The vertical singlet–triplet gap of thioacetone, by partitioning

Thioacetone, C₃H₆S, has the SMILES CC(C)=S, whose order numbers its heavy atoms. The conformer taken has these (x, y, z) in Å and their images under x → −x and y → −y: C1 (0, −1.27, 0.19), C2 (0, 0, −0.63), S4 (0, 0, −2.23), H on C1 (0, −2.16, −0.44), H on C1 (0.88, −1.29, 0.85). Ĥ is the Coulomb Hamiltonian of 24 electrons (16 more are frozen) in 14 orbitals: 6a₁² 3b₂² 7a₁² 8a₁² 2b₁² 9a₁² 4b₂² 1a₂² 5b₂² 10a₁² 3b₁² 6b₂² of Hartree–Fock (RHF) in cc-pVDZ, and the lowest 2 of the 10 virtual combinations closest to the STO-3G space. Its rounded integrals define a finite-basis problem, not the continuum one. Energies are in mEh, with totals counted from E(RHF) = −514.621 Eh. The Fock levels are 6a₁ −1118 (38% on C2), 3b₂ −962 (36% on H), 7a₁ −950 (40% on S4), 8a₁ −713, 2b₁ −610 (40% on H), 9a₁ −604, 4b₂ −604, 1a₂ −554 (47% on H), 5b₂ −524 (34% on H), 10a₁ −494 (46% on S4), 3b₁ −384 (63% on S4), 6b₂ −329 (90% on S4), 4b₁ 165 (57% on C2) and 11a₁ 505 (40% on S4). Percentages are uncertified weights of orbitals on atoms (all H together) and, below, of vectors in excitations i → a of the RHF determinant (only the largest are listed). The active orbitals are then relaxed to minimize the mean energy of the two states below (CASSCF), and keep their names.

Bound G = E(triplet) − E(singlet) between the lowest states of each spin in these orbitals (labels in C₂v), from growing sets of perturbatively selected configurations. Bounds are rounded outwards. Widths are taken from the printed bounds; other table entries, intermediate steps and diagnostics use unrounded values.

As an exception, the bounds on G come from the printed bounds on the two energies. The Ritz bound U is rounded up.

Each set starts from the heaviest configuration in its spin's lowest state, as found by an untimed diagonalization. The kept configurations give a Ritz bound U, with residual r. Replacing Ĥ's block among the others by anything smaller gives a lower bound, as a small Schur complement. Two choices are a flat floor q, and a scaled diagonal U + κ(D − U), with D each configuration's mean energy. The best q and κ are found from that whole block, and proved by Cholesky factorizations. For small r, the scaled bound is usually about U − e₂/κ, where e₂ = Σr²/(D − U) is the second-order correction.

The singlet (861 ¹A₁ states) starts from RHF's occupations. Its largest second-order terms are 19.8 (3b₁² → 4b₁²), 15.7 (10a₁ 3b₁ → 4b₁ 11a₁) and 3.71 (10a₁² → 11a₁²). With a residual norm of 258.80 and q = 225, the flat bound is 114.48 − √(110.52² + 258.80²) ≈ −167.0.
kept | ms | U | ‖r‖ | q | flat bound | e₂ | κ | scaled bound | state that limits κ
1 | 360 | 4.0 | 259 | 225 | −167.0 | 66.2 | 0.53 | −97.4 | 60% 3b₁ → 4b₁
5 | 380 | −26.7 | 189 | 236 | −127.0 | 24.6 | 0.56 | −68.2 | 53% 6b₂² → 4b₁²
20 | 370 | −41.9 | 130 | 295 | −87.5 | 8.79 | 0.57 | −57.3 | 50% 6b₂² → 4b₁²
65 | 360 | −50.3 | 46.6 | 421 | −55.6 | 0.936 | 0.62 | −52.0 | 21% 5b₂ 6b₂ → 4b₁²
168 | 390 | −51.26 | 16.6 | 737 | −51.66 | 0.0985 | 0.64 | −51.44 | 5.3% 9a₁ 4b₂ 5b₂ 10a₁ → 4b₁² 11a₁²
387 | 830 | −51.370 | 3.32 | 1276 | −51.381 | 0.00340 | 0.69 | −51.377 | 4.5% 8a₁ 9a₁ 4b₂ 5b₂ → 4b₁² 11a₁²
With 168 kept, the scaled bound is 0.066 under the uncertified −51.374, and the flat one 0.29. Plain U − e₂ is no bound: with 20 kept it gives −50.69, above that −51.374.

The triplet (1026 ³A₂ states) starts from 6b₂ → 4b₁. Its largest second-order terms are 19.3 (3b₁ 6b₂ → 4b₁²), 9.46 (10a₁ 6b₂ → 4b₁ 11a₁) and 7.66 (10a₁ 3b₁ 6b₂ → 4b₁² 11a₁). With a residual norm of 244.71 and q = 266, the flat bound is 181.48 − √(84.52² + 244.71²) ≈ −77.5.
kept | ms | U | ‖r‖ | q | flat bound | e₂ | κ | scaled bound | state that limits κ
1 | 620 | 97.0 | 245 | 266 | −77.5 | 68.6 | 0.47 | −10.1 | 33% 5b₂ → 4b₁
8 | 560 | 71.5 | 188 | 282 | −41.5 | 27.3 | 0.53 | 23.5 | 45% 5b₂ → 4b₁
21 | 560 | 58.7 | 149 | 315 | −11.4 | 13.5 | 0.61 | 36.8 | 47% 5b₂ → 4b₁
73 | 550 | 47.7 | 70.9 | 658 | 39.1 | 2.64 | 0.65 | 43.5 | 4.8% 5b₂ 10a₁ 3b₁ → 4b₁² 11a₁
197 | 630 | 45.01 | 21.9 | 797 | 44.32 | 0.196 | 0.66 | 44.70 | 4.5% 2b₁ 9a₁ 5b₂ 10a₁ → 4b₁² 11a₁²
463 | 1300 | 44.798 | 4.74 | 1212 | 44.776 | 0.00740 | 0.70 | 44.785 | 9.3% 4b₂ 1a₂ 5b₂ 10a₁ → 4b₁² 11a₁²
With 197 kept, the scaled bound is 0.089 under the uncertified 44.789, and the flat one 0.47. Plain U − e₂ is no bound: with 21 kept it gives 45.2, above that 44.789. Ignoring the signs outside the kept 197, as Gershgorin's discs do, would cut κ from 0.66 to −0.07.

Factorizations show that no other symmetry of either spin in this space falls below its bound. Row by row, with the better lower bound, G lies in [−14.1, 194.4], [50.2, 139.7], [78.7, 116.0], [93.8, 99.7], [95.96, 96.45] and [96.155, 96.175]. The last is [2.6165, 2.6171] eV, with a width of 0.021% of the uncertified |G| = 96.16 mEh. In this space the singlet is lower, as row 2 is the first to show.

Varying C2–S4 (moving its two sides rigidly), with new orbitals and about 45% kept:
C2–S4 | singlet | energy | triplet | energy | G
1.40 Å | ¹A₁, 96% RHF's occupations | [27.416, 27.442] | ³A₂, 96% 6b₂ → 4b₁ | [139.299, 139.333] | [111.857, 111.917]
1.60 Å | ¹A₁, 94% RHF's occupations | [−51.377, −51.370] | ³A₂, 93% 6b₂ → 4b₁ | [44.785, 44.798] | [96.155, 96.175]
1.90 Å | ¹A₁, 85% RHF's occupations | [−28.678, −28.670] | ³A₂, 89% 6b₂ → 4b₁ | [36.484, 36.492] | [65.154, 65.170]
2.20 Å | ¹A₁, 61% RHF's occupations | [27.633, 27.640] | ³A₂, 78% 6b₂ → 4b₁ | [66.921, 66.925] | [39.281, 39.292]
2.60 Å | ¹A₁, 36% 10a₁ 3b₁ → 11a₁ 4b₁ | [86.454, 86.458] | ³A₁, 48% 3b₁ → 4b₁ | [103.285, 103.287] | [16.827, 16.833]

So G falls at each step from 1.40 Å to 2.60 Å.